Is there a gap in a four-state chain with the moves 10 ↔ 30 and 20 ↔ 32?

Each site of an infinite chain has the states |0⟩, |1⟩, |2⟩, |3⟩, and H = Σhᵢ, where hᵢ acts on 2 consecutive sites as 3P₁ + P₂, with orthogonal projectors on
P₁: 3|10⟩ − 2|30⟩
P₂: |20⟩ + 2|32⟩
Bound Δ, the infimum of the positive spectrum over all finite defects and domain walls between zero-energy states.

All bounds are rounded outwards (lower ones down, upper ones up). The percentage after “at least” comes from the printed bounds, and is rounded down.

The moves conserve the count N(2). Up to period 3, the repeating patterns on which no term acts are 0, 1, 2, 3, 12, 13, 112, 113, 122, 123 and 133.

Upper bounds. H maps a finite defect in such patterns only to other shapes and positions of it, and any positive level among these is at least Δ (z is the Bloch phase per step, tried at ±1). A search of hundreds of defects for low levels gave these examples:
- …111 000… and …111 3 000… form a closed class, which stays in place. On it 13H = [[27,−18], [−18,12]]. Here there is 1 zero mode, and the next level is 3.
- …000 3 222… and …000 20 222… form a closed class, which stays in place. On it 5H = [[4,2], [2,1]]. Here there is 1 zero mode, and the next level is 1.
- …333 2 000… only hops, in steps of 1. On it 5H = 5 + 2z + 2z⁻¹. At z = −1 this is 1/5.

On 3 sites, h₁+h₂ splits the strings on which it acts into connected classes:
010 030 (and 7 more with this spectrum): [[27,−18], [−18,12]]/13, eigenvalues 0, 3
020 032 (and 5 more with this spectrum): [[1,2], [2,4]]/5, eigenvalues 0, 1
200 320 332: [[1,2,0], [2,5,2], [0,2,4]]/5, eigenvalues 0, 3/5, 7/5

Lower bounds. Let εₘ be the least nonzero level of m consecutive terms with open ends. Terms more than 1 apart commute, so their products are ≥ 0, and ‖h‖ ≤ 3. Squaring the block and adding its translates, as Knabe did, then gives Δ ≥ (mεₘ − 3)/(m − 1), which no length below makes positive. A semidefinite program also finds a γ for which H² − γH splits into positive m-term pieces and positive distant products, so Δ ≥ γ.
m | largest matrix | εₘ ≥ | in the class of | unknowns in the program | γ | seconds
2 | 3 | 3/5 | 200 | 2 | 0.199999 | 0.05
3 | 4 | 0.4343 | 2000 | – | not run | 0.02
4 | 6 | 0.3527 | 20000 | – | not run | 0.05
5 | 9 | 0.3071 | 200000 | – | not run | 0.2

A short certificate, checked exactly, is M = {h₁,h₂} + ΣᵢΣ_P aᵢ(P) g(P) Pᵢ ≥ 0, where h = Σg(P) P:
projector | g | a₁, a₂ | g − Σa
P₁ | 3 | 3/2, 13/10 | 1/5
P₂ | 1 | 2/5, 2/5 | 1/5
The anticommutators have total weight 1 at distance 1, as in H², and farther terms commute and have products ≥ 0. So the translates of M add up to at most H² − (1/5)H, and Δ ≥ 1/5. On each class of connected states on which a term acts, M is
010 030 (and 3 more with this spectrum): [[27,−18], [−18,12]]/10, eigenvalues 0, 39/10
020 032 (and 5 more with this spectrum): [[2,4], [4,8]]/25, eigenvalues 0, 2/5
100 300 (and 3 more with this spectrum): [[81,−54], [−54,36]]/26, eigenvalues 0, 9/2
200 320 332: [[2,6,4], [6,18,12], [4,12,8]]/25, eigenvalues 0 (×2), 28/25

The certificate meets the last defect's level, so Δ = 1/5 exactly. The level ε₅ exceeds Δ by at least 53%.